A strict-correlation bound on the ground state of five dipoles hopping on 11 sites of a triangular lattice

A finite lattice model has five spin-polarized fermionic dipoles, at most one per site. Along two unit vectors at 60°, the sites are A (3,0), B (1,1), C (2,1), D (3,1), E (0,2), F (1,2), G (2,2), H (3,2), J (1,3), K (2,3), L (0,4):

      A
   B C D
  E F G H
     J K
    L

The dipolar pair energy 400/r³ is rounded to w = 400, 77, 50, 22, 15, 9 at squared distances r² = 1, 3, 4, 7, 9, 13. A trap 40r² around G gives the rounded site energies v = A 120, B 120, C 40, D 40, E 160, F 40, G 0, H 40, J 40, K 40, L 160. With n_i counting the particles on site i, the Hamiltonian is Ĥ = T + Σ v_i n_i + W, where W is the total repulsion and T hops with amplitude −t = −50 along the bonds AC, AD, BC, BE, BF, CD, CF, CG, DG, DH, EF, FG, FJ, GH, GJ, GK, HK, JK, JL. E₀ is its lowest eigenvalue.

Bounds are rounded outwards (lower ones down, upper ones up). Gaps come from the printed numbers.

The pair energies are
   B   C   D   E   F   G   H   J   K   L
A 77 400 400  22  50  77  50  22  22   9
B    400  50 400 400  77  22  50  22  22
C        400  77 400 400  77  77  50  22
D             22  77 400 400  50  77  15
E                400  50  15  77  22  50
F                    400  50 400  77  77
G                        400 400 400  50
H                             77 400  22
J                                400 400
K                                     77

Upper bounds. Without hopping, the best configuration (list of occupied sites) is ABHKL, with repulsion 77 + 50 + 22 + 9 + 22 + 22 + 22 + 400 + 22 + 77 = 723 and site energy 480, so E₀ ≤ 1203. A trial vector from diagonalizing 462 states gives E₀ ≤ 979.69, with ⟨n⟩ = A 0.89, B 0.39, C 0.10, D 0.17, E 0.48, F 0.18, G 0.18, H 0.83, J 0.20, K 0.60, L 0.98. Gaps are relative to the 223.31 that hopping gains.

Lower bounds. For any potential u, Ĥ = (T + Σ (v_i + u_i) n_i) + (W − Σ u_i n_i). The first part describes free fermions, and is at least the sum of its lowest filled levels, which are rounded down here. The second is classical, and is at least its minimum over the 462 configurations.
1. Take u = 0. The filled levels sum to −166.69 − 39.17 − 28.38 + 53.60 + 75.26 = −105.38. The classical minimum is 689, at ABEHL (tied with AEHKL). So E₀ ≥ 583.62 (gap 177%).
2. Take u = −v, which leaves bare hopping. The filled levels sum to −201.65 − 102.92 − 87.14 − 32.41 + 6.65 = −417.47. The classical minimum is 723 + 480 = 1203, at ABHKL. So E₀ ≥ 785.53 (gap 87%).
3. Take the mean field of the trial occupations, Σ_{j≠i} w_ij ⟨n_j⟩, rounded and shifted: u = (26, 245, 679, 702, 145, 548, 791, 281, 719, 417, 0). The filled levels sum to 136.25 + 155.69 + 258.52 + 288.92 + 385.17 = 1224.55. The classical minimum is 1252 − 2662 = −1410, at CDEJK. So E₀ ≥ −185.45 (gap 522%).
4. Maximize over u, which is Kohn–Sham theory with the strictly correlated functional, and round: u = (29, 69, 190, 177, 22, 225, 264, 156, 223, 150, 0). The filled levels sum to 24.90 + 100.33 + 109.78 + 145.70 + 206.34 = 587.05. The classical minimum is 894 − 621 = 273, at BDFKL (tied with CDEKL). So E₀ ≥ 860.05 (gap 54%).

Before u is rounded, mixtures of the free ground states and of the classical minima share one density, A 0.63, B 0.38, C 0.30, D 0.37, E 0.54, F 0.25, G 0.24, H 0.63, J 0.31, K 0.46, L 0.91 (uncertified; rounding makes them total 5.02). The determinant of the filled levels is itself a trial state, with energy at most 1123.5. The gap of 119.64 has two sources: the trial vector lies 54.69 above step 4's sum of levels and 64.95 above its classical minimum. Eight of the vector's likeliest configurations are
configuration | repulsion W | Σu | W − Σu above its minimum | probability
AEHKL | 689 | 357 | 59 | 0.154
ABHKL | 723 | 404 | 46 | 0.151
ABHJL | 751 | 477 | 1 | 0.075
AEGHL | 745 | 471 | 1 | 0.073
AFHKL | 834 | 560 | 1 | 0.073
AEHJL | 744 | 430 | 41 | 0.066
ABGHL | 806 | 518 | 15 | 0.056
ADEKL | 716 | 378 | 65 | 0.046

Changing the hopping, with u optimized anew and each gap relative to that hopping's gain:
t | E₀ ≥, with u = 0 | E₀ ≥, best u | E₀ ≤ | gap
8 | 821.3 | 1173.33 | 1187.04 | 86%
20 | 767.5 | 1090.09 | 1138.35 | 75%
50 | 583.6 | 860.05 | 979.69 | 54%
80 | 363.8 | 624.14 | 792.08 | 41%
200 | −602.7 | −350.20 | −90.84 | 20%
300 | −1431.2 | −1166.82 | −884.36 | 14%